Josephson array at offset charge 1/2 on the simple cubic lattice: moment bootstrap

On the infinite simple cubic lattice, each site has a phase θ and an integer charge n = −i∂/∂θ. A site has 6 neighbours. With ν = n − 1/2 and θ_ij = θ_i − θ_j,
H = ½ Σ ν_i² − (1/8) Σ_⟨ij⟩ cos θ_ij.
Bound the ground-state energy per site, e.

Bounds and proved ranges are rounded outwards (lower ends down, upper ends up). Gaps come from the rounded bounds.

A first lower bound is an uncertainty relation. Let C + iS = (1/8) Σ_j exp i(θ − θ_j) around a site, so that C² + S² ≤ 9/16. For A = ν − i(2/3)S, A†A ≥ 0 reads ν² ≥ (2/3)C − (4/9)S². A site's energy is at least ½ν² − ½C ≥ (2/9)C² − (1/6)C − 1/8, so e ≥ −5/32. Using instead ν² ≥ 1/4 and C ≤ 3/4 gives −1/4.

Trial states give the upper bounds −0.0064 from a mean-field product with ⟨n⟩ = 0.50 and |⟨exp iθ⟩| = 0.67; −0.0086 from a product of clusters of 4 sites.

The bootstrap works with the moments of a large periodic lattice's ground state, which stays a ground state when averaged over the space group, complex conjugation, the global phase and (θ, ν) → (−θ, −ν). Let 1 be a neighbour of site 0, with a prime for another such neighbour, and average over the choices. Products are Weyl-ordered. Then
e = ½⟨ν²⟩ − (3/8)⟨cos(θ₀ − θ₁)⟩.
Minimizing this under constraints that the ground state obeys gives a lower bound. For any operators O, the matrix ⟨O†O′⟩ is positive (positivity), and ⟨[H, O]⟩ = 0 (stationarity). As no O can lower the energy, the matrix G(O, O′) = ½⟨O†[H, O′] + O′†[H, O]⟩ is positive too (stability). For example,
⟨[H, ν₀ exp i(θ₀ − θ₁)]⟩ = −1/16 − (5/16)⟨cos(θ₁ − θ₁′)⟩ − ⟨ν₀ν₁ cos(θ₀ − θ₁)⟩ + ⟨ν₀² cos(θ₀ − θ₁)⟩ + (1/16)⟨cos(2θ₀ − 2θ₁)⟩ + (5/16)⟨cos(2θ₀ − θ₁ − θ₁′)⟩ = 0
G(ν, ν) = (3/8)⟨cos(θ₀ − θ₁)⟩
G(exp(iθ), exp(iθ)) = 1/2
G(ν exp(iθ), ν exp(iθ)) = 1/8 + (3/2)⟨ν²⟩ + (3/8)⟨cos(θ₀ − θ₁)⟩
G(exp(iθ), ν exp(iθ)) = 1/4 + ⟨ν²⟩

The first rung is positivity for the operators 1, ν₀, and ν_j and exp ±iθ_0j for the 6 neighbours j of site 0. Later rungs add stationarity and stability, which grow with the moments in use, and these groups of operators (not counting any that the first rung has):
phases (25 operators): exp iθ within two steps
far (78 operators): ν and exp iθ_ij on bonds with an end within one step
two-step (66 operators): exp iθ_ik for two-step paths ijk that contain site 0
doubles (102 operators): exp 2iθ_ij on bonds at site 0, and exp ±i(θ_ji + θ_jk) for paths ijk that contain site 0
kicks (38 operators): exp iθ_i times 1, ν_i, ν_j or exp iθ_ij on the same bonds
currents (24 operators): ν_i exp ±iθ_ij there
integers: ⟨O†N(N − 1)O′⟩ is positive for phase factors O, as N = n₀ or n₀ + n_j is a whole number
Each dual certificate is checked in interval arithmetic. Its residual is controlled by a priori bounds from ⟨ν²⟩ ≤ 1.0, which holds because e is at most the energy of n = 0.

Each row keeps the earlier constraints. Where there was a choice, the first column shows the gap that each candidate would leave, and the best was taken. Gaps to −0.0086 are relative to the best trial state's gain over the state n = 0, which is 1/8 + 0.0086 = 0.1336.
gap if added | added | moments | largest matrix | e ≥ | gap | seconds (other candidates excluded)
– | first rung | 10 | 20 | −0.1161 | 80% | 0.02
phases 80%, far 76%, two-step 61%, doubles 57%, kicks 45%, currents 45%, integers 70%, stationarity 80%, stability 80% | kicks | 29 | 38 | −0.0682 | 45% | 0.04
phases 42%, far 45%, two-step 44%, doubles 45%, currents 45%, integers 33%, stationarity 43%, stability 45% | integers | 57 | 38 | −0.0526 | 33% | 0.04
phases 29%, far 33%, two-step 33%, doubles 33%, currents 26%, stationarity 31%, stability 31% | currents | 59 | 44 | −0.0428 | 26% | 0.06
phases 20%, far 21%, two-step 19%, doubles 24%, stationarity 25%, stability 25% | two-step | 215 | 110 | −0.0338 | 19% | 0.3
phases 19%, far 18%, doubles 18%, stationarity 19%, stability 19% | far | 291 | 188 | −0.0323 | 18% | 1
phases 18%, doubles 17%, stationarity 17%, stability 18% | doubles | 508 | 290 | −0.0312 | 17% | 5
phases 17%, stationarity 16%, stability 16% | stability | 675 | 290 | −0.0299 | 16% | 9
phases 16%, stationarity 16% | stationarity | 675 | 290 | −0.0296 | 16% | 11
– | phases | 689 | 290 | −0.0296 | 16% | 11
The last rung has 45 stationarity equations. Its gap is 31% without integers, 20% without currents, 18% without far, 17% without two-step, 17% without doubles and still 16% without any one of stability, stationarity, kicks or phases.

Some optimal moments of the first and last rungs follow. They are uncertified, and quantities at an optimum use their unrounded values. Extremizing a moment on the last rung, with the energy held below the best trial state's, proves a range for it. A dash marks a first-rung moment that isn't in e, or a range that wasn't calculated.
moment | first rung | last rung | proved range
⟨ν²⟩ | 0.14 | 0.31 | 0.27 to 0.39
⟨cos(θ₀ − θ₁)⟩ | 0.50 | 0.49 | 0.39 to 0.54
⟨ν₀ν₁⟩ | – | −0.03 | −0.10 to 0.06
⟨cos(2θ₀ − 2θ₁)⟩ | – | 0.042 | –
At the last optimum, G(exp(iθ), ν exp(iθ))² ≤ G(exp(iθ), exp(iθ)) G(ν exp(iθ), ν exp(iθ)) reads 0.555² ≤ 0.500 × 0.765. In all, −0.0296 ≤ e ≤ −0.0086.

With kicks, integers, currents, two-step and far added, at other Josephson couplings:
factor | e ≥ | trial state's e | ⟨ν²⟩
1/4 | 0.0926 | 0.0988 | 0.249 to 0.283
1/2 | 0.055 | 0.068 | 0.249 to 0.333
2 | −0.241 | −0.200 | 0.28 to 0.69
4 | −0.744 | −0.703 | 0.44 to 0.97